A one-dimensional cluster ABCD with contact forces

The real line holds one particle A of mass 1, one particle B of mass 4, one particle C of mass 4 and one particle D of mass 1. H = Σpᵢ²/2mᵢ + Σgᵢⱼδ(xᵢ − xⱼ) over six pairs (ħ = 1), where g(AB) = 0, g(AC) = −1, g(AD) = −4, g(BC) = −3, g(BD) = 1 and g(CD) = −1. Is ABCD stable, and where is the bottom E of its spectrum?

Decimal bounds, including those on the margin of stability, are rounded outwards (lower ones down, upper ones up). Percentages come from the printed bounds.

A pair of reduced mass μ has the cusp exp(−κ|x|), with κ = −μg: κ(AB) = 0 × 4/5 = 0, κ(AC) = 1 × 4/5 = 4/5, κ(AD) = 4 × 1/2 = 2, κ(BC) = 3 × 2 = 6, κ(BD) = −1 × 4/5 = −4/5 and κ(CD) = 1 × 4/5 = 4/5. So AC is bound at −½ × 4/5 × 1 = −2/5, AD is bound at −½ × 2 × 4 = −4, BC is bound at −½ × 6 × 3 = −9 and CD is bound at −½ × 4/5 × 1 = −2/5.

Hall–Post: the internal kinetic energy is the sum of the pairs' relative ones with weights (mᵢ + mⱼ)/10, and each weight divides that pair's energy. Dropping the BD repulsion leaves E ≥ −(2/5)/(1/2) − 4/(1/5) − 9/(4/5) − (2/5)/(1/2) = −657/20 = −32.8500.

Barta: E is at least the least Hψ/ψ of any positive ψ. The product ψ of the six cusps cancels every δ, and decays in each gap at the rate a = Σκ of the pairs spanning it. With vᵢ = −∂ᵢ ln ψ/mᵢ, the twelve orderings up to reflection have
ordering | a | v | Hψ/ψ = −Σ½mv² | probability
ABCD | 14/5, 8, 2 | −14/5, −13/10, 3/2, 2 | −69/5 | 0.0520
ABDC | 14/5, 8, 38/5 | −14/5, −13/10, 2/5, 19/10 | −73/5 | 0.0137
ACBD | 14/5, 44/5, 2 | −14/5, −3/2, 17/10, 2 | −81/5 | 0.0473
ACDB | 14/5, 44/5, 26/5 | −14/5, −3/2, 18/5, 13/10 | −457/25 | 0.0182
ADBC | 14/5, 4/5, 38/5 | −14/5, 2, −17/10, 19/10 | −473/25 | 0.1370
ADCB | 14/5, 4/5, 26/5 | −14/5, 2, −11/10, 13/10 | −293/25 | 0.2002
BACD | 26/5, 8, 2 | −13/10, −14/5, 3/2, 2 | −69/5 | 0.0280
BADC | 26/5, 8, 38/5 | −13/10, −14/5, 2/5, 19/10 | −73/5 | 0.0074
BCAD | 26/5, 4/5, 2 | −13/10, 11/10, −6/5, 2 | −213/25 | 0.2803
BDAC | 26/5, 44/5, 38/5 | −13/10, −18/5, 6/5, 19/10 | −89/5 | 0.0067
CABD | 38/5, 44/5, 2 | −19/10, −6/5, 17/10, 2 | −393/25 | 0.0174
CBAD | 38/5, 4/5, 2 | −19/10, 17/10, −6/5, 2 | −393/25 | 0.1918
The least value, in ADBC, proves E ≥ −473/25 = −18.9200. The probabilities go as 1/Πa, and averaging with their unrounded values gives E ≤ −9603/725 ≤ −13.2455.

The v need not be a gradient. Squaring ∂ᵢ + mᵢvᵢ proves E ≥ −max Σ½mv² whenever the separation speeds of two neighbours, before and after their exchange, add up to at least −2g: 0 for AB, 2 for AC, 8 for AD, 6 for BC, −2 for BD and 2 for CD. The optimum rounds to this, with v reversed and negated in mirror images.
ordering | v | Σ½mv²
ABCD | −2.62, −1.38, 1.6, 1.71 | 13.82305
ABDC | −3.04, −1.08, −0.03, 1.86 | 13.87325
ACBD | −2.5, −1.42, 1.6, 1.78 | 13.862
ACDB | −2.51, −1.25, 3.25, 1.07 | 13.8461
ADBC | −2.52, 1.64, −1.41, 1.64 | 13.8754
ADCB | −2.89, 1.23, −1.27, 1.68 | 13.8031
BACD | −1.36, −2.6, 1.45, 2.27 | 13.86065
BADC | −1.14, −3.1, 0.59, 1.77 | 13.84405
BCAD | −1.74, 1.19, −0.86, 3.02 | 13.8174
BDAC | −1.05, −3.39, 0.92, 1.66 | 13.88545
CABD | −1.83, −0.91, 1.57, 1.91 | 13.8657
CBAD | −1.73, 1.34, −1.14, 2.7 | 13.8718
In ADBC, for instance, AD has 4.16 + 3.84 = 8 with DABC, DB has −3.05 + 1.05 = −2 with ABDC and BC has 3.05 + 2.95 = 6 with ADCB. Hence E ≥ −13.88545.

For an upper bound, let the rate in a gap depend freely on the two groups that it separates: a = 2.7 for A–BCD, 6.1 for B–ACD, 7.1 for C–ABD, 2.4 for D–ABC, 8.2 for AB–CD, 8.7 for AC–BD and 1.3 for AD–BC.
ordering | probability, rounded to sum to 1 | v | Σ½mv² | contacts Σga
ABCD | 0.0738 | −2.7, −1.375, 1.45, 2.4 | 14.51 | −24.6 − 2.4 = −27
ABDC | 0.0249 | −2.7, −1.375, 1.1, 1.775 | 14.33 | 8.2 − 7.1 = 1.1
ACBD | 0.0696 | −2.7, −1.5, 1.575, 2.4 | 15.99 | −2.7 − 26.1 + 2.4 = −26.4
ACDB | 0.0274 | −2.7, −1.5, 2.6, 1.525 | 16.18 | −2.7 − 8.7 + 6.1 = −5.3
ADBC | 0.1574 | −2.7, 1.4, −1.45, 1.775 | 15.13 | −10.8 + 1.3 − 21.3 = −30.8
ADCB | 0.1832 | −2.7, 1.4, −1.2, 1.525 | 12.16 | −10.8 − 1.3 − 18.3 = −30.4
BACD | 0.0327 | −1.525, −2.1, 1.45, 2.4 | 13.94 | −8.2 − 2.4 = −10.6
BADC | 0.0110 | −1.525, −2.1, 1.1, 1.775 | 13.76 | −32.8 − 7.1 = −39.9
BCAD | 0.2061 | −1.525, 1.2, −1.1, 2.4 | 11.02 | −18.3 − 1.3 − 9.6 = −29.2
BDAC | 0.0104 | −1.525, −2.6, 1.6, 1.775 | 15.61 | 6.1 − 34.8 − 7.1 = −35.8
CABD | 0.0264 | −1.775, −1.6, 1.575, 2.4 | 15.42 | −7.1 + 2.4 = −4.7
CBAD | 0.1771 | −1.775, 1.45, −1.1, 2.4 | 13.99 | −21.3 − 9.6 = −30.9
The unrounded entries give E ≤ −13.6186, and sums of 3, 8 and 24 such functions give −13.6678, −13.6972 and −13.7080 (1.0 s).

Against E ≤ −13.7080, relative gaps are 140% for Hall–Post, 38% for Barta and 1.0% for the unrounded v, whose bound is −13.8452 (30 ms). Dropping the BD repulsion lowers that to −14.896. Uncertified, the optimum's multipliers (and the trial state) give probability 0.160 (0.186) to BCAD, 0.167 (0.174) to ADCB and 0.161 (0.172) to CBAD, the trial state's three likeliest orderings, while ⟨δ⟩ is 1.10 (1.05) for AB, 1.33 (1.18) for AC, 2.05 (2.04) for AD, 5.94 (5.97) for BC, 0.74 (0.86) for BD and 1.06 (1.05) for CD.

The same bound on the fragments gives thresholds of −13 for AD + BC, at least −9.4422 for D + ABC, at least −9.0105 for A + BCD, at least −5.7232 for B + ACD, at least −4.0001 for C + ABD, −2/5 for AB + CD and −2/5 for AC + BD. So ABCD is stable, by at least 0.7080 and at most 0.8452, against AD + BC.